Ground-state conditions on ⟨ZZ⟩ for the transverse-field Ising antiferromagnet on the stacked checkerboard lattice, J = (1, 1, 1), h = 5

Spins 1/2 with Pauli matrices X, Y, Z sit on the infinite stacked checkerboard lattice (identical layers directly above each other). Its 3D cell has two sites (A1, A2), and A2(1,0,0) is A2 shifted by (1,0,0) cells. Each cell's eight bonds form three symmetry classes:
class 1, J₁ = 1: A1–A2, A1–A2(1,0,0), A1–A2(0,1,0), A1–A2(1,1,0) (in a layer, making sheets)
class 2, J₂ = 1: A1–A1(0,1,0), A2–A2(1,0,0) (in a layer, making chains)
class 3, J₃ = 1: A1–A1(0,0,1), A2–A2(0,0,1) (between layers, making chains)
H = Σ J ZᵢZⱼ − h Σ Xᵢ counts each bond once, with h = 5. Bound z₃, the mean of ⟨ZZ⟩ over the class-3 bonds, from both sides, for every periodic state that has the least energy per site, e.

Bounds and ranges are rounded outwards (lower ends down, upper ends up). Widths and percentages come from the printed numbers.

Let z₁, z₂, z₃ be the means of ⟨ZZ⟩ over each class and x that of ⟨X⟩ over the sites. Then e = 2z₁ + z₂ + z₃ − 5x. A ground state is stationary, ⟨[H, O]⟩ = 0 for any local O. It is also stable, ⟨P†[H, P]⟩ ≥ 0, as no local operator P can lower its energy (Bratteli–Kishimoto–Robinson). Both conditions are linear in the state, so they survive averaging over symmetries.

Call A1 site 0 and its neighbours A2, A2(1,0,0), A2(0,1,0), A2(1,1,0), A1(0,1,0), A1(0,−1,0), A1(0,0,1), A1(0,0,−1) sites 1 to 8. Then
  [H, Z₀]/2i = 5Y₀
  [H, Y₀]/2i = −5Z₀ − X₀Z₁ − X₀Z₂ − X₀Z₃ − X₀Z₄ − X₀Z₅ − X₀Z₆ − X₀Z₇ − X₀Z₈
For P = aZ₀ + ibY₀, stability reads a²(5x) + 2ab(5) + b²(5x − 4z₁ − 2z₂ − 2z₃) ≥ 0 for all real a and b. So x > 0 and, since |⟨ZZ⟩| ≤ 1, the determinant gives 5x² + 8x ≥ 5. That alone proves x ≥ 0.480.
Stationarity of Y₀Z₁, with equivalent strings merged, is
  −x + 5⟨Y₀Y₁⟩ − 5z₁ − ⟨X₀Z₁Z₂⟩ − ⟨X₀Z₁Z₃⟩ − ⟨X₀Z₁Z₄⟩ − ⟨X₀Z₁Z₅⟩ − ⟨X₀Z₁Z₆⟩ − 2⟨X₀Z₁Z₇⟩ = 0.

Any state bounds e from above. These repeat a unit along the given cell vectors, perhaps with commuting or disjoint gates on top, so that interval arithmetic can evaluate them on the infinite lattice.
optimized unit | repeated by | e ≤
two unentangled spins | (1,0,0) (0,1,0) (0,0,1) | −5 + 10⁻⁶
two spins with 8 commuting gates exp(−iθSᶻSᶻ), one a bond, in local axes | (1,0,0) (0,1,0) (0,0,1) | −5.1693
one 16-site cluster | (1,0,2) (1,0,−2) (0,2,0) | −5.1020
one 16-site cluster joined by four 4-site gates | (1,1,0) (1,−1,2) (1,−1,−2) | −5.1630

The matrix ⟨P†Q⟩ over any list of operators is positive semidefinite in every state. A ground state averaged over symmetries keeps its energy, so entries can be equated under translations and 16 point operations, and many vanish or coincide by spin symmetries and time reversal. Optimizing over the remaining entries, or moments, is a semidefinite program, whose dual certificate is verified in interval arithmetic. The list is centred on A1, with 1 included, and reach is the sum of an operator's sites' distances from the centre, in bonds. This positivity uses X, Y, Z to reach 2 (117); H's own bond strings to reach 4 (92); other Pauli strings on bonds to reach 2 (112). Stability uses X, Y, Z to reach 1 (27); bond strings to reach 1 (72). The equations come from those short products O of two listed operators whose commutator needs no new moment. Each row minimizes and maximizes z₃, and also e where no trial energy is assumed.
row | constraints | moments | equations | z₃ | width, of the possible 2 | e | seconds for z₃
1 | positivity, and e at most the unentangled state's | 1177 | 0 | −0.376 to 0.092 | 23% | ≥ −5.1863 | 4
2 | positivity, and e at most the best trial state's | 1177 | 0 | −0.195 to −0.056 | 7.0% | ≥ −5.1863 | 5
3 | positivity and stationarity, with no trial state | 1177 | 14 | −0.763 to 0.784 | 77% | −5.1863 to 5.6107 | 3
4 | row 3, and stability for P on one site | 1177 | 14 | −0.214 to −0.054 | 8.0% | −5.1863 to −5.0056 | 3
5 | row 3, and stability for sums of one-site operators | 1177 | 14 | −0.148 to −0.092 | 2.8% | −5.1863 to −5.1479 | 5
6 | row 5, with bond strings in those sums | 1380 | 44 | −0.132 to −0.098 | 1.7% | −5.1862 to −5.1713 | 6
7 | row 6 without stationarity | 1380 | 0 | −0.151 to −0.091 | 3.0% | −5.1863 to −5.1697 | 6
8 | row 6, and e at most the best trial state's | 1380 | 44 | −0.132 to −0.098 | 1.7% | ≥ −5.1862 | 6
9 | row 8 with longer lists | 3162 | 269 | −0.124 to −0.108 | 0.80% | ≥ −5.1848 | 52

A row inherits any bound of a row whose constraints it includes, where that is tighter than its own solve gave. Row 9 takes X, Y, Z to reach 2 (117) for stability. The trial energy alone (row 2) leaves a window of 0.139, stability and stationarity alone (row 6) leave 0.034, and together (row 8) they leave 0.034. With no wavefunction at all, the conditions prove e ≤ −5.1713, which beats every trial state here.

The rows' certificates aren't printed. Row 9 gives the best lower bound on e, and row 6 the best upper one. So −5.1848 ≤ e ≤ −5.1713, which is 0.1713 to 0.1848 below the unentangled state's −5. Diagonalizing 14 sites with periods (1,1,−2) (1,0,2) (1,−1,−1) gives an uncertified −5.1711, which the upper bound rules out for the infinite lattice.
The result is −0.124 ≤ z₃ ≤ −0.108, from row 9. The unentangled state has 0.000, which is ruled out, and the best trial state has −0.092, which is ruled out. Row 8 also bounds other symmetry-averaged means:
mean | proved range
z₁ | −0.094 to −0.072
z₂ | −0.099 to −0.058
x | 0.958 to 0.970
ZZ on A1–A1(1,0,0) (2 steps apart) | −0.021 to 0.058
ZZ on A1–A2(0,0,1) (2 steps apart) | 0.006 to 0.042
ZZ on A1–A1(1,0,1) (3 steps apart) | −0.074 to 0.056

At other fields, row 6 needs no trial state to give:
h | z₃ | e | width of e's range, relative to its lower end
2 | −0.725 to −0.144 | −2.5698 to −2.2874 | 11%
3 | −0.394 to −0.138 | −3.3265 to −3.2411 | 2.6%
4 | −0.199 to −0.117 | −4.2346 to −4.2027 | 0.75%
6 | −0.100 to −0.084 | −6.1554 to −6.1472 | 0.13%
7 | −0.082 to −0.072 | −7.1336 to −7.1288 | 0.067%
9 | −0.060 to −0.056 | −9.1048 to −9.1027 | 0.023%